Ground-state phase diagram of the hard-core lattice gas on the simple cubic lattice

The infinite simple cubic lattice consists of the integer points (x, y, z), with metric R² = x² + y² + z². Each site has an occupation n = 0 or 1, and H = Σ V nᵢnⱼ − Σ μ nᵢ, counting each pair once, with couplings labelled by symmetry class. No two particles may form a pair of class 1 or 2.

class | R² | example | pairs per site
1 | 1 | (0,0,0) to (1,0,0) | 3
2 | 2 | (0,0,0) to (1,1,0) | 6
3 | 3 | (0,0,0) to (1,1,1) | 4
5 | 5 | (0,0,0) to (2,1,0) | 12

Bound the ground-state energy per site, E₀, for all real V₃, V₅ and μ.

With spatial averages θ = ⟨n⟩ and P = ⟨nᵢnⱼ⟩, the energy per site is E = −μθ + 4V₃P₃ + 12V₅P₅. An inequality that holds in every state of a small cluster can be averaged over all the cluster's symmetry images. That makes it a linear constraint on these moments in any configuration, periodic or not. Below, a, b, c, … are the values on a cluster's sites, in order, and brackets give the classes of their pairs.

On the cube a (0,0,0), b (1,0,0), c (0,1,0), d (1,1,0), e (0,0,1), f (1,0,1), g (0,1,1), k (1,1,1) [ab, ac, ad, ae, af, ag, bc, bd, be, bf, bk, cd, ce, cg, ck, df, dg, dk, ef, eg, ek, fg, fk, gk excluded; ak, bg, cf, de in class 3], the integer N = a+b+c+d+e+f+g+k has ⟨N⟩ = 8θ and ⟨N²⟩ = 8θ + 8P₃, so (N−1)(N−2) ≥ 0 gives L₁ = 1 − 8θ + 4P₃ ≥ 0.
On the 14-site cluster a (0,0,0), b (2,0,0), c (0,1,0), d (1,1,0), e (2,1,0), f (1,2,0), g (0,0,1), k (1,0,1), l (2,0,1), m (0,1,1), o (2,1,1), p (1,2,1), r (1,0,2), s (1,1,2), add these lines, whose means follow the arrows:
  2(c + e + f + g + l + r) → 12θ
  −(fm + fo + mr + or) − 2(ck + dg + dl + ek) → −12P₃
  −(af + ar + bf + br) − 2(ae + al + bc + bg + co + cs + dr + em + es + fk + fs + go + gp + lm + lp + pr) → −36P₅
  2(ap + as + bp + bs) − (cr + er + fg + fl) − 2(cl + eg) → 0, in a further class 6, with R² = 6
Over 134 allowed states the least sum is 0, so L₂ = θ − P₃ − 3P₅ ≥ 0.

These, with the obvious P₃ ≥ 0 and P₅ ≥ 0, enclose a polytope with 4 vertices. As E is linear, its least value at a vertex bounds E₀ from below.

vertex | k with Lₖ = 0 | θ | P₃ | P₅ | E
I | 2 | 0 | 0 | 0 | 0
II | 1, 2 | 1/4 | 1/4 | 0 | (4V₃ − μ)/4
III | 1, 2 | 1/8 | 0 | 1/24 | (4V₅ − μ)/8
IV | 1 | 1/8 | 0 | 0 | −μ/8

Periodic structures realize these:
I: the empty lattice.
II: particles only at (0,0,0), with periods (1,1,1), (1,−1,1), (−1,1,1) (4-site cell, space group Im-3m).
III: particles only at (0,0,0), with periods (2,0,0), (1,2,0), (1,0,2) (8-site cell, space group I4/mmm).
IV: particles only at (0,0,0), with periods (2,0,0), (0,2,0), (0,0,2) (8-site cell, space group Pm-3m).

As all 4 are realized, the bound is always exact. A realized vertex is a ground state wherever no adjacent vertex (in brackets) is lower:
I: 4V₃ ≥ μ (II), 4V₅ ≥ μ (III), μ ≤ 0 (IV).
II: μ ≥ 4V₃ (I), 4V₅ + μ ≥ 8V₃ (III), μ ≥ 8V₃ (IV).
III: μ ≥ 4V₅ (I), 8V₃ ≥ 4V₅ + μ (II), V₅ ≤ 0 (IV).
IV: μ ≥ 0 (I), 8V₃ ≥ μ (II), V₅ ≥ 0 (III).

The last table starts from the box in which each moment has its own range, and admits the Lₖ by cluster size. It counts the region's vertices and those that a structure realizes. The searches whose results were kept took 0.09 s, with candidate clusters and inequalities already listed.

inequalities | vertices | realized | relative volume
none | 8 | 1 | 4610
up to 8 sites | 8 | 2 | 1730
up to 14 sites | 4 | 4 | 1.00